Cutting a C₂₁H₁₁ cation with two pentagons and four hexagons into fragments: lower bounds in the Hubbard model

The neutral parent is C₂₁H₁₁, with the SMILES [CH]1C=Cc2cc3ccc4ccc5c6c(cc(c21)c3c46)C=C5. Its 21 carbons, numbered in that order, have one π orbital each, and the 26 bonds are 1–2–…–17, 18–19, 20–21, 1–17, 4–17, 6–18, 9–19, 12–21, 13–19, 14–20 and 16–18. The Hamiltonian is H = −t Σ hᵢⱼ + U Σ nᵢ↑nᵢ↓, where hᵢⱼ = Σσ (c†ᵢσ cⱼσ + h.c.) hops along a bond. Here t = 1 and U = 6, so energies are in units of t.

We bound E₀, the lowest energy of this finite lattice model with 20 π electrons, using interacting pieces of at most six atoms.

Bounds are rounded outwards (lower ones down, upper ones up, after a tiny safety margin that can shift even round values), unless marked “about”. Gaps and percentages come from the printed numbers.

From above, the best determinant found, with Sᶻ = 1, gives −8.971 and a matrix-product state of bond dimension 300 gives E₀ ≤ −11.837, with a hopping energy of −19.6. For a lower bound, put xᵢ = nᵢ − 1 and qᵢ = xᵢ²/2. Since Σxᵢ = −1, the on-site terms equal 6Σqᵢ − 3, and any multiple μ(Σxᵢ + 1) can be subtracted. If H is cut into pieces, E₀ is at least the sum of their lowest eigenvalues, each taken over all electron numbers N and spins S (Anderson's bound).

Start with the bonds. Each term is shared equally among those of the 26 pieces that contain it. Here μ = −3. Like pieces share a row.

piece | how many | N, S | energy ≥
−h₁₂ + 3(q₁ + q₂) + (3/2)(x₁ + x₂) | 5 | 1, 1/2 or 2, 0 | −1.0001
−h₁,₁₇ + 3q₁ + 2q₁₇ + (3/2)x₁ + x₁₇ | 12 | 2, 0 | −1.1249
−h₄,₁₇ + 2(q₄ + q₁₇) + x₄ + x₁₇ | 9 | 2, 0 | −1.2361

So E₀ ≥ −5×1.0001 − 12×1.1249 − 9×1.2361 = −29.6242. The pieces' ground states disagree: ⟨q₄⟩ is 0.122 in {3, 4} but 0.138 in {4, 17} (the trial state has 0.086). Moving a little of a term to the piece where it contributes the higher energy raises the sum.

The next table tunes the shares, then adds a free-electron piece that spans the whole graph (its minimum is −Σ|one-electron levels|), and then lets overlapping pieces trade terms Sᵢ·Sⱼ, xᵢxⱼ and longer hops that cancel in the sum. Each entry has its own tuned μ.

pieces | how many | atoms in each | equal | tuned | free piece | trades | gap/hopping energy | seconds
bonds | 26 | 2 | −29.63 | −29.49 | −23.62 | −23.62 | 60% | 6.0
stars (an atom and its neighbours) | 21 | 3–4 | −17.77 | −15.83 | −15.83 | −15.73 | 20% | 9.6
connected triples | 41 | 3 | −20.21 | −18.79 | −18.67 | −18.20 | 32% | 23
pentagons and hexagons | 6 | 5–6 | −15.42 | −15.24 | −15.24 | −15.18 | 17% | 18
bonds with all their neighbours | 26 | 4–6 | −17.19 | −14.74 | −14.74 | −14.09 | 11% | 150

For the bonds with all their neighbours, the three steps remove 46%, 0% and 12% of the equal shares' gap. Without the free piece, the tuned bonds do worse than simply dropping U, which gives about −29.11.

Here is a whole certificate on the pentagons and hexagons, with the shares from the column “tuned” rounded. Here μ = −1.8, which leaves a constant of −1.2. A piece's slack is its mean in the trial state less its bound.

piece | copies | N, S | energy ≥ | slack
−(h₁₂ + h₁,₁₇ + h₂₃ + h₃₄) − 0.6h₄,₁₇ + 6(q₁ + q₂ + q₃) + 3.1q₄ + 2.7q₁₇ + 1.8(x₁ + x₂ + x₃) + x₄ + 0.9x₁₇ | 1 | 4, 1 | −2.185 | 0.397
−(h₄₅ + h₅₆ + h₁₆,₁₇) − 0.4(h₄,₁₇ + h₆,₁₈) − 0.6h₁₆,₁₈ + 2.9q₄ + 6q₅ + 2.8q₆ + 3.5q₁₆ + 3.3q₁₇ + 1.7q₁₈ + 0.8x₄ + 1.8x₅ + 0.7x₆ + x₁₆ + 0.9x₁₇ + 0.5x₁₈ | 1 | 5, 1/2 | −2.647 | 0.882
−(h₆₇ + h₇₈ + h₈₉) − 0.6h₆,₁₈ − 0.5(h₉,₁₉ + h₁₈,₁₉) + 3.2q₆ + 6(q₇ + q₈) + 3q₉ + 2.4q₁₈ + 1.8q₁₉ + 1.1x₆ + 1.8(x₇ + x₈) + 0.9x₉ + 0.7x₁₈ + 0.6x₁₉ | 1 | 6, 0 | −2.528 | 0.542
−(h₉,₁₀ + h₁₀,₁₁ + h₁₁,₁₂) − 0.5h₉,₁₉ − 0.4(h₁₂,₁₃ + h₁₃,₁₉) + 3q₉ + 6(q₁₀ + q₁₁) + 2.8q₁₂ + 2.1q₁₃ + 1.7q₁₉ + 0.9x₉ + 1.8(x₁₀ + x₁₁) + x₁₂ + 0.6(x₁₃ + x₁₉) | 1 | 5, 1/2 | −2.361 | 0.483
−0.6(h₁₂,₁₃ + h₁₃,₁₄) − (h₁₂,₂₁ + h₁₄,₂₀ + h₂₀,₂₁) + 3.2(q₁₂ + q₁₄) + 1.2q₁₃ + 6(q₂₀ + q₂₁) + 0.8x₁₂ + 0.4x₁₃ + 1.1x₁₄ + 1.8(x₂₀ + x₂₁) | 1 | 4, 1 | −2.161 | 0.600
−0.4(h₁₃,₁₄ + h₁₆,₁₈) − 0.6h₁₃,₁₉ − (h₁₄,₁₅ + h₁₅,₁₆) − 0.5h₁₈,₁₉ + 2.7q₁₃ + 2.8q₁₄ + 6q₁₅ + 2.5(q₁₆ + q₁₉) + 1.9q₁₈ + 0.8(x₁₃ + x₁₆) + 0.7x₁₄ + 1.8x₁₅ + 0.6(x₁₈ + x₁₉) | 1 | 5, 1/2 | −2.252 | 0.592

So E₀ ≥ −1.2 − 2.185 − 2.647 − 2.528 − 2.361 − 2.161 − 2.252 = −15.334. The slacks add up to 3.496, which is this certificate's gap up to rounding, and 25% of that lies in the piece on {4, 5, 6, 16, 17, 18}. The best entry in the table of all the cuts gives −14.09 ≤ E₀ ≤ −11.837.